Three electrons in a quartic double well, in one dimension

Three electrons (ħ = m = 1) move in the continuum on the whole line, in the potential v(x) = 0.1x⁴ − 0.2x². They have the softened Coulomb repulsion w(r) = 0.5/√(r² + 0.25). E is the lowest doublet, and E′ the lowest quartet.

Bounds, including those on v, orbital energies and Onsager's cost, are rounded outwards (lower ones down, upper ones up); a tiny safety margin can shift even round values. Gaps and the percentage recovered come from the printed numbers.

Cutting the line at ±4 with Neumann conditions can only lower E, and v ≥ 22.399 outside. With one, two or three electrons out there, their repulsion dropped and the rest bounded as below, the energy is at least 0.843 + 22.399 = 23.242, 0.169 + 2 × 22.399 = 44.967 or 3 × 22.399 = 67.197. So a lower bound for |x| < 4 holds on the whole line, up to 23.242.

Inside the cuts, orbitals 1 to 5 have energies of at least 0.169, 0.776, 1.735, 2.852, 4.105. Dropping w gives E ≥ 2 × 0.169 + 0.776 = 1.114.

Onsager: w is positive definite, so the three electrons with countercharges 0.9, 0.9 and 0.9 at −1.25, 0 and 1.25 have energy ≥ 0, self-terms included. In place of their repulsion, v gains 0.9w(|x + 1.25|) + 0.9w(|x|) + 0.9w(|x − 1.25|), at a cost of ½(3 + 0.9² + 0.9² + 0.9²)w(0) + 1.62w(1.25) + 0.81w(2.5) ≤ 3.476. The new levels inside the cuts give E ≥ 2 × 1.544 + 2.020 − 3.476 = 1.632, recovering 42% of w's effect (about 1.24).

A preliminary trial state gives E ≤ 2.36. Bazley's inequality w ≥ P[P(w + c)⁻¹P]⁻¹P − c holds for any projection P and shift c > 0. If P keeps the orbital products with energy under the cutoff 2.36 + 3c, all others stay at or above 2.36, and a finite matrix gives the bound. Projected singly, the pairs in the orbitals (1,1,2), even or odd under exchange, would trade means for harmonic means:
pair | number | ⟨w⟩ | 1/⟨1/(w + 0.1)⟩ − 0.1
(1,1) even | 1 | 0.544 | 0.441
(1,2) odd | 1.5 | 0.452 − 0.159 ≈ 0.293 | 0.261
(1,2) even | 0.5 | 0.452 + 0.159 ≈ 0.611 | 0.518
First order is about 1.114 + 0.544 + 1.5 × 0.293 + 0.5 × 0.611 ≈ 2.403. The cutoff 2.66 keeps three doublets and gives 2.252. The best trial state's main configurations in the first eight orbitals have these uncertified weights.
orbitals | energy | in that matrix's lowest state | in the best trial state
(1,1,2) | 2 × 0.169 + 0.776 = 1.114 | 1.0000 | 0.9741
(1,2,3) | 0.169 + 0.776 + 1.735 = 2.680 | left out | 0.0192
(1,1,4) | 2 × 0.169 + 2.852 = 3.190 | left out | 0.0046
(2,3,3) | 0.776 + 2 × 1.735 = 4.246 | left out | 0.0009
(1,2,5) | 0.169 + 0.776 + 4.105 = 5.050 | left out | 0.0003
(1,3,4) | 0.169 + 1.735 + 2.852 = 4.756 | left out | 0.0002
(2,2,4) | 2 × 0.776 + 2.852 = 4.404 | left out | 0.0002
all others | – | under 0.0005 | 0.0005

Rayleigh–Ritz with walls at ±4 gives upper bounds, and gaps are relative to w's effect, 1.24.
c | cutoff | Neumann states | lower | upper | gap | time
0.1 | 2.66 | 3 | 2.25 | 2.41 | 13% | 60 ms
0.5 | 3.86 | 10 | 2.326 | 2.364 | 3.1% | 60 ms
1.5 | 6.86 | 30 | 2.3511 | 2.3570 | 0.48% | 90 ms
3 | 11.36 | 89 | 2.3546 | 2.3559 | 0.10% | 90 ms
5 | 17.36 | 220 | 2.35533 | 2.35564 | 0.025% | 0.16 s
10 | 32.36 | 848 | 2.355533 | 2.355561 | 0.0023% | 0.84 s
So 2.355533 ≤ E ≤ 2.355561. The trial state has ⟨Σw⟩ ≈ 1.19 and largest natural occupations 1.989, 1.000, 0.010, 0.001.

The same method encloses the other state.
state | bound without w (inside the cuts) | main orbitals and weight | lower | upper | minus E
lowest quartet | 2.680 | (1,2,3), 99% | 3.594674 | 3.594686 | [1.239113, 1.239153]

Other repulsions give:
w | E | E′ − E
0.05/√(r² + 0.25) | [1.24418, 1.24419] | [1.53040, 1.53042]
0.125/√(r² + 0.25) | [1.43494, 1.43496] | [1.47815, 1.47818]
0.25/√(r² + 0.25) | [1.74783, 1.74787] | [1.39443, 1.39450]
0.75/√(r² + 0.25) | [2.94037, 2.94054] | [1.09878, 1.09900]